Classical Heisenberg spins on the three-layer fcc(100) film, with J₁, J₁′, J₁″ and J₂

The infinite three-layer fcc(100) film consists of the integer points (x, y, z) with x + y + z even and z = 0, 2 (type A) or 1 (type B), with metric R² = x² + y² + z². Each site has a classical unit vector S in three dimensions, and H = Σ J Sᵢ·Sⱼ, counting each pair once, with couplings labelled by symmetry class.

class | R² | example | pairs per site
1 | 2 | (0,0,0) to (1,0,1), A–B | 8/3
1′ | 2 | (0,0,0) to (1,1,0), A–A | 4/3
1″ | 2 | (1,0,1) to (0,1,1), B–B | 2/3
2 | 4 | (0,0,0) to (2,0,0), A–A, Δz = 0 | 4/3

Bound the ground-state energy per site, E₀, for (J₁, J₁′, J₁″, J₂) = (−5, 5, −5, −1), (6, 4, 4, −3), (20, 12, 8, 19) and (6, −2, −4, 3).

Decimal bounds are rounded outwards (lower ones down, upper ones up). Gaps come from the printed bounds.

The Luttinger–Tisza method relaxes |S| = 1 on every site to ⟨|S|²⟩ = 1 on average. The energy is then a quadratic form in Fourier modes, so E₀ ≥ min λ(k), where λ is the lowest eigenvalue of Λ = ½ Σ J e^(ik·r), summed over the separations r from one sublattice to another. Here k·r = ux + vy, and the sublattices are those of (0,0,0), (0,0,2) and (1,0,1). The nonzero upper entries are
Λ₁₁ = Λ₂₂ = 2J₁′ cos u cos v + J₂(cos 2u + cos 2v)
Λ₁₃ = Λ₂₃ = J₁(cos u + cos v)
Λ₃₃ = 2J₁″ cos u cos v

Symmetric points of the zone, with some exact eigenvalues, are:
k₁ = (0°, 0°): 2J₁′ + 2J₂, and two more
k₂ = (180°, 0°): −2J₁″, 2J₂ − 2J₁′ (×2)
k₃ = (90°, 90°): −2J₂ (×2), 0

For (−5, 5, −5, −1), in terms of each class's mean C = ⟨Sᵢ·Sⱼ⟩, the energy per site is E = −(40/3)C₁ + (20/3)C₁′ − (10/3)C₁″ − (4/3)C₂ ≥ −74/3. A squared sum of the spins a, b, c, … of a cluster is never negative, and averaging it over the cluster's symmetry images constrains these means. Brackets give the classes of its pairs. Elaborate squares can do better than simple ones, but are listed only where they match the best bound from λ.
On the equilateral triangle a (0,0,0), b (1,1,0), c (1,0,1) [ac, bc in class 1; ab in 1′], L₁ = ⟨|a + b − c|²⟩ = 3 − 4C₁ + 2C₁′ ≥ 0. So E + 44/3 = (10/3)L₁ + (10/3)(1 − C₁″) + (4/3)(1 − C₂) ≥ 0.
In floating point, λ = −17.7631, −12, 0 at the symmetric points. The least found is −17.7631, at k₁. That is weaker than the bound so far. The eigenvector at (0°, 0°) would need |S|² in about the ratio 0.15 : 0.15 : 1 on the sublattices.
Lyons and Kaplan fix ⟨|S|²⟩ on each type of site, so a shift of Λ’s diagonal that sums to zero costs unit spins nothing. Adding −8/3 on A and 16/3 on B lifts the least λ to −44/3, at k₁ and k₂.
Collinear spins at azimuth k·r + φ on the site at r (one φ for each sublattice), with k = (0°, 0°), φ = (0°, 0°, 0°), all at polar angle 90° (as whenever none is given), have C = (1, 1, 1, 1) and E = −34/3. Coplanar spins with k = (180°, 0°), φ = (0°, 180°, 180°) and polar angles (120°, 120°, 180°) have C = (1/2, −1/2, 1, 1) and E = −44/3. So E₀ = −44/3. Relative to the size of the upper bound, the gaps were 68% (bonds) and 0 (squares).

For (6, 4, 4, −3), E = 16C₁ + (16/3)C₁′ + (8/3)C₁″ − 4C₂ ≥ −28.
On the regular tetrahedron a (0,0,0), b (1,1,0), c (1,0,1), d (0,1,1) [ac, ad, bc, bd in 1; ab in 1′; cd in 1″], L₂ = ⟨|2a + 2b + c + 2d|²⟩ = 13 + 24C₁ + 8C₁′ + 4C₁″ ≥ 0. So E + 38/3 = (2/3)L₂ + 4(1 − C₂) ≥ 0.
Here λ = −12.2337, −14, 0 at the symmetric points. The least found is −14, at k₂. That is weaker than the bound so far.
Adding 4/3 on A and −8/3 on B lifts the least λ to −38/3, at k₁ and k₂.
Collinear spins with k = (0°, 0°), φ = (0°, 0°, 180°) have C = (−1, 1, 1, 1) and E = −12. Coplanar spins with k = (0°, 180°), φ = (0°, 0°, 180°) and polar angles (138.6°, 138.6°, 0°) have C = (−0.7501, 0.1253, 1, 1) and E ≤ −12.6666. So −38/3 ≤ E₀ ≤ −12.6666. The gaps were 121% (bonds) and 0.00053% (squares, at the level of rounding).

For (20, 12, 8, 19), E = (160/3)C₁ + 16C₁′ + (16/3)C₁″ + (76/3)C₂ ≥ −100.
On (0,0,0), (2,0,0), (1,0,1) [ac, bc in 1; ab in 2], L₃ = ⟨|a + b + c|²⟩ = 3 + 4C₁ + 2C₂ ≥ 0.
On a (1,−1,0), b (0,0,0), c (2,0,0), d (1,1,0), e (1,0,1) [ae, be, ce, de in 1; ab, ac, bd, cd in 1′; ad, bc in 2], L₄ = ⟨|a + b + c + d + e|²⟩ = 5 + 8C₁ + 8C₁′ + 4C₂ ≥ 0.
On the sites of L₂, ⟨|a + b + c + d|²⟩ = 4 + 8C₁ + 2C₁′ + 2C₁″, so L₅ = 2 + 4C₁ + C₁′ + C₁″ ≥ 0.
On the square a (1,−1,0), b (0,0,0), c (2,0,0), d (1,1,0) [ab, ac, bd, cd in 1′; ad, bc in 2], ⟨|b + c − a − d|²⟩ = 4 − 8C₁′ + 4C₂, so L₆ = 1 − 2C₁′ + C₂ ≥ 0. So E + 121/3 = (2/3)L₃ + (11/3)L₄ + (16/3)L₅ + (28/3)L₆ ≥ 0.
Here λ = −22.0655, −16, −38 at the symmetric points. The least found is −38, at k₃. A grid of N steps along each reciprocal period misses at most B(2π/N)²/8, where B sums bounds on Λ's second derivatives in those phases. With B = 120, the grids N = 8, 64, 8192 (refined only where needed, in interval arithmetic) each have the least λ = −38, and so prove E₀ ≥ −47.3, −38.15, −38.0001.
Adding 35/9 on A and −70/9 on B lifts the least λ to −35.2099, at k = (68.3°, 68.3°). With B = 120, the grid N = 8192 has the least λ = −35.20988, and so proves E₀ ≥ −35.2099.
Coplanar spins with k = (68.3°, 68.3°), φ = (0°, 0°, 180°) have C = (−0.369747, 0.136713, 0.136713, −0.726575) and E ≤ −35.2098. So −35.2099 ≤ E₀ ≤ −35.2098. The gaps were 184% (bonds), 15% (squares), 7.9% (Luttinger–Tisza) and 0.00028% (Lyons–Kaplan, all from the grid and rounding).

For (6, −2, −4, 3), E = 16C₁ − (8/3)C₁′ − (8/3)C₁″ + 4C₂ ≥ −76/3.
On the sites of L₃, ⟨|a + b + 2c|²⟩ = 6 + 8C₁ + 2C₂, so L₇ = 3 + 4C₁ + C₂ ≥ 0. So E + 52/3 = (4/3)L₆ + (8/3)L₇ + (16/3)(1 + C₁) + (8/3)(1 − C₁″) ≥ 0.
Here λ = −20.6918, 8, −6 at the symmetric points. The least found is −20.6918, at k₁. That is weaker than the bound so far. The eigenvector at (0°, 0°) would need |S|² = (0.54, 0.54, 1.92) on the sublattices.
Adding −22/3 on A and 44/3 on B lifts the least λ to −52/3, at k₁.
Collinear spins with k = (0°, 0°), φ = (0°, 0°, 180°) have C = (−1, 1, 1, 1) and E = −52/3. So E₀ = −52/3. The gaps were 46% (bonds) and 0 (squares).